Local energies for Rydberg atoms with blockade on a graph of seven sites and 15 bonds

The bonds ⟨ij⟩ are 1–2, 1–3, 1–4, 2–3, 2–4, 2–5, 2–6, 3–4, 3–5, 3–7, 4–6, 4–7, 5–6, 5–7, 6–7. Each atom is 0 or 1 (excited, at energy δ), and bonded atoms are never both excited. Each allowed flip has amplitude −g. Enclose the lowest eigenvalue E₀ for
  (a) g = 3; δ = −2
  (b) g = 3; δ = 4

Bounds are rounded outwards (lower ones down, upper ones up). Percentages come from the rounded numbers as printed.

(a) No off-diagonal element is positive, so by Perron–Frobenius some ground state is nonnegative and has every symmetry. Up to the site permutations (2 3 4)(5 7 6) and (2 3)(6 7), the amplitudes (with their weights) are ψ₁ on 0000000 (1), ψ₂ on 1000000 (1), ψ₃ on 0100000 (3), ψ₄ on 0000100 (3), ψ₅ on 1000100 (3), ψ₆ on 0100001 (3). The weight w counts the configurations that share an amplitude. H is symmetric for the squared norm Σ wψ², and ⟨H⟩ = Σ wψ(Hψ)/Σ wψ². On the amplitudes, H acts as
  (Hψ)₁ = −3ψ₂ − 9ψ₃ − 9ψ₄
  (Hψ)₂ = −3ψ₁ − 2ψ₂ − 9ψ₅
  (Hψ)₃ = −3ψ₁ − 2ψ₃ − 3ψ₆
  (Hψ)₄ = −3ψ₁ − 2ψ₄ − 3ψ₅ − 3ψ₆
  (Hψ)₅ = −3ψ₂ − 3ψ₄ − 4ψ₅
  (Hψ)₆ = −3ψ₃ − 3ψ₄ − 4ψ₆
The row sums are −21, −14, −8, −11, −10, −10, so E₀ ≥ −21 (Gershgorin).

For any positive ψ, the lowest level is a weighted average of the entry-by-entry ratios Hψ/ψ, as the overlap of ψ with that nonnegative ground state shows. So the least ratio is a lower bound (Barta), while ⟨H⟩ is an upper bound. ψ = (5, 4, 2, 3, 3, 2) gives Hψ = (−57, −50, −25, −36, −33, −23), with ratios −11.4, −12.5, −12.5, −12, −11, −11.5. The least gives E₀ ≥ −25/2 = −12.5, and ⟨H⟩ = (−285 − 200 − 150 − 324 − 297 − 138)/(25 + 16 + 12 + 27 + 27 + 12) = −82/7 ≤ −11.7142.

ψ = (20, 16, 9, 12, 11, 8) gives Hψ = (−237, −191, −102, −141, −128, −95), with ratios of about −11.85, −11.94, −11.33, −11.75, −11.64, −11.875. The least gives E₀ ≥ −191/16 = −11.9375, and ⟨H⟩ = (−4740 − 3056 − 2754 − 5076 − 4224 − 2280)/(400 + 256 + 243 + 432 + 363 + 192) ≤ −11.7338.

ψ = (60, 49, 26, 36, 33, 24) gives Hψ = (−705, −575, −304, −423, −387, −282), with ratios of about −11.75, −11.73, −11.69, −11.75, −11.73, −11.75. The least gives E₀ ≥ −47/4 = −11.75, and ⟨H⟩ = (−42300 − 28175 − 23712 − 45684 − 38313 − 20304)/(3600 + 2401 + 2028 + 3888 + 3267 + 1728) ≤ −11.7365.

Hence −11.75 ≤ E₀ ≤ −11.7365, a gap of 0.17% of the trial energy's depth below the best unsymmetrized configuration (at −4). Numerically (uncertified) E₀ ≈ −11.73655, so the lower bound has over 99% of the slack.

(b) Now
  (Hψ)₁ = −3ψ₂ − 9ψ₃ − 9ψ₄
  (Hψ)₂ = −3ψ₁ + 4ψ₂ − 9ψ₅
  (Hψ)₃ = −3ψ₁ + 4ψ₃ − 3ψ₆
  (Hψ)₄ = −3ψ₁ + 4ψ₄ − 3ψ₅ − 3ψ₆
  (Hψ)₅ = −3ψ₂ − 3ψ₄ + 8ψ₅
  (Hψ)₆ = −3ψ₃ − 3ψ₄ + 8ψ₆
The row sums are −21, −8, −2, −5, 2, 2, so E₀ ≥ −21.

ψ = (6, 3, 2, 2, 1, 1) gives Hψ = (−45, −15, −13, −16, −7, −4), with ratios −7.5, −5, −6.5, −8, −7, −4. The least gives E₀ ≥ −8, and ⟨H⟩ = (−270 − 45 − 78 − 96 − 21 − 12)/(36 + 9 + 12 + 12 + 3 + 3) = −6.96.

ψ = (13, 5, 4, 5, 2, 2) gives Hψ = (−96, −37, −29, −31, −14, −11), with ratios of about −7.38, −7.4, −7.25, −6.2, −7, −5.5. The least gives E₀ ≥ −37/5 = −7.4, and ⟨H⟩ = (−1248 − 185 − 348 − 465 − 84 − 66)/(169 + 25 + 48 + 75 + 12 + 12) = −2396/341 ≤ −7.0263.

ψ = (74, 29, 23, 26, 11, 10) gives Hψ = (−528, −205, −160, −181, −77, −67), with ratios of about −7.14, −7.07, −6.96, −6.96, −7, −6.7. The least gives E₀ ≥ −264/37 ≥ −7.1352, and ⟨H⟩ = (−39072 − 5945 − 11040 − 14118 − 2541 − 2010)/(5476 + 841 + 1587 + 2028 + 363 + 300) ≤ −7.0529.

Hence −7.1352 ≤ E₀ ≤ −7.0529, a gap of 1.2% of the trial energy's depth below the best unsymmetrized configuration (at 0). Numerically E₀ ≈ −7.0538, so the lower bound has 99% of the slack.